Positive kernels for the spin-½ chain with Heisenberg couplings 2/(r² + 1) and short-range Ising bonds

Each site n ∈ ℤ has a spin Sₙ of length ½ (ħ = 1), and

H = Σₙ Σᵣ J(r) Sₙ·Sₙ₊ᵣ + Σₙ [SᶻₙSᶻₙ₊₁],

with J(r) = 2/(r² + 1) for every r ≥ 1. Bound the ground-state energy per site, e, with no cut-off on the range.

Bounds are rounded outwards (lower ones down, upper ones up), and each term of a lower bound, such as the self-energy, is rounded down. Gaps and percentages come from the printed numbers.

For a block of ℓ adjacent spins with total spin T, let Q(ℓ) = T² ≥ 0. Summed over positions, it holds each pair at distance r < ℓ with weight 2(ℓ − r), and each Sₙ² with weight ℓ. Since J = 1, 2/5, 1/5, 2/17, 1/13, 2/37, … is convex, the numbers a(ℓ) = [J(ℓ − 1) − 2J(ℓ) + J(ℓ + 1)]/2 are positive: a(4) = 23/1105, a(5) = 73/8177, a(6) ≈ 0.00441, a(7) ≈ 0.00241, …. Per site, the sum of a(ℓ)Q(ℓ) over ℓ ≥ 4 is ½G(0) Sₙ² + Σᵣ G(r) Sₙ·Sₙ₊ᵣ, where G equals J for r ≥ 3 and continues inwards along a straight line, G(2) = 24/85, G(1) = 31/85 and G(0) = 38/85. G is called a positive kernel because this operator is nonnegative. Odd blocks have half-integer spin and Q ≥ 3/4, so it is even at least (3/4)[a(5) + a(7) + …] ≥ 0.0099.

Taking that operator out of H leaves J − G = 54/85 at r = 1 and 2/17 at r = 2, the short-range terms, and the self-energy −(19/85) Sₙ² = −57/340. Apart from that constant, this is the sum of the translates of

K = (27/85) (S₁·S₂ + S₂·S₃) + (2/17) S₁·S₃ + (1/2) (Sᶻ₁Sᶻ₂ + Sᶻ₂Sᶻ₃),

and so at least K's lowest level per site. The sectors of K begin at −0.478701 for total Sᶻ = ±½ (3 states) and 149/340 ≈ 0.438 for ±3/2 (1). So e ≥ −0.4788 − 0.1677 + 0.0099 = −0.6366.

A matrix-product state of bond dimension 24, with blocks of over 49 spins bounded piecewise by Cauchy–Schwarz, gives e ≤ −0.560. It has ⟨Q(4)⟩ = 0.89, ⟨Q(5)⟩ = 1.12, ⟨Q(6)⟩ = 1.09, ⟨Q(7)⟩ = 1.30 and ⟨Q(12)⟩ = 1.63. Its Σ a(ℓ)[⟨Q(ℓ)⟩ − min Q(ℓ)] over 4 ≤ ℓ ≤ 49 is 0.034, which is 44% of the gap from −0.560 down to −0.6366.

Using only blocks with ℓ ≥ 6 gives G(0), …, G(4) ≈ 0.1913, 0.1684, 0.1455, 0.1227, 0.09979, so J − G ≈ 0.8316, 0.2545, 0.0773, 0.0179. Sharing each remaining term unevenly among its copies on five spins gives

K = 0.15 S₁·S₂ + 0.2658 S₂·S₃ + 0.2658 S₃·S₄ + 0.15 S₄·S₅ + 0.05 S₁·S₃ + 0.1545 S₂·S₄ + 0.05 S₃·S₅ + 0.03865 S₁·S₄ + 0.03865 S₂·S₅ + 0.0179 S₁·S₅ + 0.1 Sᶻ₁Sᶻ₂ + 0.4 Sᶻ₂Sᶻ₃ + 0.4 Sᶻ₃Sᶻ₄ + 0.1 Sᶻ₄Sᶻ₅.

The sectors of K begin at −0.526903 for total Sᶻ = ±½, −0.274 for ±3/2 and 21813/40000 ≈ 0.545 for ±5/2. So e ≥ −0.5270 − 0.0718 (self-energy) + 0.0032 (odd blocks) − 0.0001 (rounding of the couplings) = −0.5957.

Below, couplings that fit in a cluster are bounded by minimizing over density matrices with equal left and right marginals. The longer ones are each set to their least value, −0.75 J(r), or absorbed in a kernel that equals J at those distances. It is the straight line, or an optimized one that may hold any squares of weighted sums of 25 adjacent spins and reweight the odd blocks. A gap is the distance to −0.560 as a fraction of |e| ≈ 0.560.

spins | ΣJ beyond the cluster | bond by bond | gap | straight line | gap | optimized | gap | its time
3 | 0.75 | −1.149 | 105% | −0.6365 | 14% | −0.632 | 13% | 0.09 s
4 | 0.55 | −1.096 | 96% | −0.633 | 13% | −0.631 | 13% | 0.1 s
5 | 0.44 | −0.906 | 62% | −0.5955 | 6.3% | −0.594 | 6.1% | 0.1 s
6 | 0.36 | −0.883 | 58% | −0.595 | 6.3% | −0.593 | 5.9% | 0.1 s
7 | 0.30 | −0.802 | 43% | −0.581 | 3.8% | −0.580 | 3.6% | 0.3 s
8 | 0.26 | −0.789 | 41% | −0.580 | 3.6% | −0.580 | 3.6% | 3 s

Altogether −0.580 ≤ e ≤ −0.560. The lower bound comes from the table's optimized entry for eight spins, by a separate certificate that is not printed. On eight spins the optimized kernel leaves a gap of 0.020, 11 times smaller than the 0.229 from bounding far bonds one by one. The kernels there, and the uncertified means of Sₙ·Sₙ₊ᵣ, are:

r | J | straight-line G | optimized G | mean with the optimized G | in the trial state
0 | – | 0.082 | 0.081 | – | –
1 | 1.0 | 0.075 | 0.075 | −0.439 | −0.425
2 | 0.40 | 0.069 | 0.071 | 0.200 | 0.193
3 | 0.20 | 0.063 | 0.064 | −0.191 | −0.166
4 | 0.12 | 0.056 | 0.058 | 0.161 | 0.136
5 | 0.077 | 0.050 | 0.052 | −0.191 | −0.128
6 | 0.054 | 0.044 | 0.045 | 0.200 | 0.118
7 | 0.040 | 0.037 | 0.038 | −0.439 | −0.115